The saturation field of a Heisenberg magnet on the complete bipartite graph of 2 + 3 sites

Site i has spin sᵢ and spin vector Sᵢ (ħ = 1). When −BΣᵢ Sᵢᶻ is added, the fully polarized state is a ground state exactly when B ≥ B*. Enclose B* for
  (a) H = S₁·S₃ + S₁·S₄ + S₁·S₅ + S₂·S₃ + S₂·S₄ + S₂·S₅, with all spins 1/2
  (b) H = S₁·S₃ + S₁·S₄ + S₁·S₅ + S₂·S₃ + S₂·S₄ + S₂·S₅, with spin 1 on sites 1 and 2; 1/2 on sites 3, 4 and 5
  (c) H = S₁·S₃ + S₁·S₄ + S₁·S₅ + S₂·S₃ + S₂·S₄ + S₂·S₅, with all spins 1
  (d) H = 2S₁·S₃ + 2S₁·S₄ + S₁·S₅ + S₂·S₃ + 2S₂·S₄ + 2S₂·S₅, with spin 1 on sites 1 and 2; 1/2 on sites 3, 4 and 5

(a) Put nᵢ = sᵢ − Sᵢᶻ ≥ 0 and let J be the couplings. Counted from the polarized state, the energy is Σ Jnᵢnⱼ + Σ (B − Σⱼ Jsⱼ)nᵢ plus the transverse exchange. With |A|² = A†A, that exchange is the cross part of W/2, where
  W = (1/3)|S₁⁺ + S₂⁺ + 3S₃⁺|² + (1/3)|S₁⁺ + S₂⁺ + 3S₄⁺|² + (1/3)|S₁⁺ + S₂⁺ + 3S₅⁺|² + |S₁⁺ − S₂⁺|².
The rest of W is Σ κᵢSᵢ⁻Sᵢ⁺, and Sᵢ⁻Sᵢ⁺ = nᵢ(2sᵢ + 1 − nᵢ) ≤ 2sᵢnᵢ. Both W and Σ Jnᵢnⱼ are nonnegative and can be dropped. So no number of flips lowers the energy once B ≥ Σⱼ Jsⱼ + κᵢsᵢ at every site:
site | Σⱼ Jsⱼ | κᵢ | field
1 | 3/2 | 1/3 + 1/3 + 1/3 + 1 = 2 | 5/2
2 | 3/2 | 1/3 + 1/3 + 1/3 + 1 = 2 | 5/2
3 | 1 | 3 | 5/2
4 | 1 | 3 | 5/2
5 | 1 | 3 | 5/2
So B* ≤ 5/2.

One magnon, made by Σ uᵢSᵢ⁻, lowers the energy if B < Σ Jsᵢsⱼ(uᵢ − uⱼ)²/Σ sᵢuᵢ². With u = (3, 3, −2, −2, −2),
  B* ≥ [(3/2)·5²]/[3² + (3/2)·2²] = 5/2 = 2.5. The bounds meet, so B* = 5/2 = 2.5.

(b) Now
  W = (1/3)|S₁⁺ + S₂⁺ + 3S₃⁺|² + (1/3)|S₁⁺ + S₂⁺ + 3S₄⁺|² + (1/3)|S₁⁺ + S₂⁺ + 3S₅⁺|² + |S₁⁺ − S₂⁺|².
It is enough that B reach these fields:
site | Σⱼ Jsⱼ | κᵢ | field
1 | 3/2 | 1/3 + 1/3 + 1/3 + 1 = 2 | 7/2
2 | 3/2 | 1/3 + 1/3 + 1/3 + 1 = 2 | 7/2
3 | 2 | 3 | 7/2
4 | 2 | 3 | 7/2
5 | 2 | 3 | 7/2
So B* ≤ 7/2.

With u = (−3, −3, 4, 4, 4),
  B* ≥ [3·7²]/[2·3² + (3/2)·4²] = 7/2 = 3.5. The bounds meet, so B* = 7/2 = 3.5.

(c) Now
  W = (1/3)|S₁⁺ + S₂⁺ + 3S₃⁺|² + (1/3)|S₁⁺ + S₂⁺ + 3S₄⁺|² + (1/3)|S₁⁺ + S₂⁺ + 3S₅⁺|² + |S₁⁺ − S₂⁺|².
It is enough that B reach these fields:
site | Σⱼ Jsⱼ | κᵢ | field
1 | 3 | 1/3 + 1/3 + 1/3 + 1 = 2 | 5
2 | 3 | 1/3 + 1/3 + 1/3 + 1 = 2 | 5
3 | 2 | 3 | 5
4 | 2 | 3 | 5
5 | 2 | 3 | 5
So B* ≤ 5.

With u = (3, 3, −2, −2, −2),
  B* ≥ [6·5²]/[2·3² + 3·2²] = 5. The bounds meet, so B* = 5.

(d) Now
  W = |S₁⁺ + S₂⁺ + 2S₄⁺|² + (1/6)|2S₁⁺ + S₂⁺ + 6S₃⁺|² + (1/6)|S₁⁺ + 2S₂⁺ + 6S₅⁺|² + (5/3)|S₁⁺ − S₂⁺|².
It is enough that B reach these fields:
site | Σⱼ Jsⱼ | κᵢ | field
1 | 5/2 | 1 + 2/3 + 1/6 + 5/3 = 7/2 | 6
2 | 5/2 | 1 + 1/6 + 2/3 + 5/3 = 7/2 | 6
3 | 3 | 6 | 6
4 | 4 | 4 | 6
5 | 3 | 6 | 6
So B* ≤ 6.

With u = (−1, −1, 1, 2, 1),
  B* ≥ [3·2² + 2·3²]/[3·1² + (1/2)·2²] = 6. The bounds meet, so B* = 6.